The transverse-field Ising model on a triangulated polyhedron with 9 vertices, at Γ = 1

With Pauli matrices on 9 sites, H = C − Γ Σ Xᵢ and C = Σ J ZᵢZⱼ over 21 bonds:
J = 2 on 3–6, 3–9, 6–9
J = 1 on 1–2, 2–3, 2–5, 2–8, 2–9, 3–5, 4–5, 5–6, 5–8, 6–8, 7–8, 8–9
J = −1 on 1–3, 1–9, 3–4, 4–6, 6–7, 7–9
Bound the lowest energy E₀.

Bounds are rounded outwards (lower ones down, upper ones up), and the values g(b) are rounded down before they are summed. Errors come from the printed bounds.

C is least, −10, in 18 configurations, such as {2,4,6,7} down, which frustrates 3–4, 3–5, 3–9, 5–8, 7–9, 8–9. So −10 − 9×1 = −19 ≤ E₀ ≤ −10. Give each site half of its bonds' energy, of size at most ½Σ|J|. Xᵢ anticommutes with that, so E₀ ≥ −3×√(1² + 1.5²) − 3×√(1² + 2.5²) − 3×√(1² + 4²) ≥ −25.856. That ignores frustration. Sharing out only 0.15C, and bounding the rest by C's minimum, E₀ ≥ −0.85×10 − 3×√(1² + 0.225²) − 3×√(1² + 0.375²) − 3×√(1² + 0.6²) ≥ −18.278.

No off-diagonal element is positive, so E₀ ≥ min Hψ/ψ over configurations, for any ψ > 0 (Barta). Take ψ = r^(C/2) with r = 0.773. If flipping site i raises C by 2bᵢ, then Hψ/ψ = Σ g(bᵢ) with g(b) = −b/2 − 0.773ᵇ, which is at least −4.128 at b = 8, −3.214 at 6, −2.776 at 5, −2.358 at 4, −1.962 at 3, −1.598 at 2, −1.273 at 1, −1 at 0, −0.794 at −1, −0.674 at −2, −0.666 at −3, −0.801 at −4, −1.124 at −5, −1.688 at −6, −3.845 at −8. The worst configuration at each value of C:
C | configurations | down spins of the worst | Hψ/ψ
−10 | 18 | {2,4,6,7} | g(8) + g(5) + g(3) + 4g(1) + 2g(0) ≥ −15.958
−8 | 36 | {2,4,6} | g(6) + g(5) + g(3) + g(2) + 2g(1) + g(0) + 2g(−1) ≥ −14.684
−6 | 26 | {2,6} | g(5) + g(4) + g(3) + 2g(2) + 4g(−1) ≥ −13.468
−4 | 54 | {1,2,4,6,7} | g(8) + g(3) + 4g(1) + 2g(−2) + g(−3) ≥ −13.196
−2 | 102 | {2,5,7} | 4g(3) + g(1) + g(0) + g(−1) + 2g(−4) ≥ −12.517
0 | 90 | {1,3,4} | g(8) + 3g(1) + 2g(−1) + 2g(−2) + g(−5) ≥ −12.007
2 | 66 | {1,3,4,7} | g(8) + 2g(1) + 3g(−1) + g(−3) + 2g(−4) ≥ −11.324
4 | 48 | {2,4} | g(5) + g(3) + g(1) + 2g(−1) + g(−2) + g(−3) + g(−4) + g(−6) ≥ −11.428
6 | 18 | {2,4,7} | g(5) + g(3) + 4g(−1) + 2g(−4) + g(−8) ≥ −13.361
8 | 12 | {1,2} | g(3) + 2g(1) + 3g(−3) + 3g(−4) ≥ −8.909
10 | 18 | {1,2,4} | g(3) + g(1) + 2g(−1) + 2g(−3) + g(−4) + 2g(−6) ≥ −10.332
12 | 10 | {1,2,4,7} | g(3) + 4g(−1) + g(−3) + 2g(−6) + g(−8) ≥ −13.025
14 | 6 | {1} | 2g(1) + g(−1) + g(−3) + g(−4) + 2g(−5) + 2g(−6) ≥ −10.431
16 | 6 | {1,4} | g(1) + 2g(−1) + 2g(−3) + g(−5) + 2g(−6) + g(−8) ≥ −12.538
18 | 2 | {1,4,7} | 3g(−1) + 3g(−3) + 3g(−8) ≥ −15.915
So Barta's bound is E₀ ≥ −15.958.

The eigenvector certifies −14.08435 ≤ E₀ ≤ −14.08434. It has mean X ≈ 0.65, and weight ≈ 0.52 on the 18 minima of C. Optimized Barta and Rayleigh bounds, with sizes counted after symmetry, and errors from that upper end relative to the 4.08434 that it gains below −10:
  log ψ ∝ C (1 parameter): −15.956 (46%) and −13.866 (5.3%)
  a weight per bond (5 parameters): −14.876 (19%) and −13.897 (4.6%)
  + ZᵢZⱼ at distance 2 (9 parameters): −14.351 (6.5%) and −14.060 (0.60%)
  + any function of each bᵢ (19 parameters): −14.126 (1.0%) and −14.0803 (0.099%)
Minimizing ⟨H⟩ subject only to ⟨O†O⟩ ≥ 0 needs no enumeration. It gives −15.648 (38%; 30 moments) with O spanned by 1 and single Paulis, −15.046 (24%; 78 moments) with bond ZZ too and −14.120 (0.87%; 510 moments, 1 s) with all bond strings.

The two simple lower bounds at other fields, each retuned, with wC shared out among the sites and the rest bounded by C's minimum:
Γ | w | anticommutation ≥ | r | Barta ≥ | E₀ ≤
0.25 | 0.05 | −12.09 | 0.65 | −11.26 | −10.57
3 | 0.45 | −34.84 | 0.8776 | −31.18 | −29.09
10 | 1 | −93.57 | 0.9542 | −91.64 | −90.69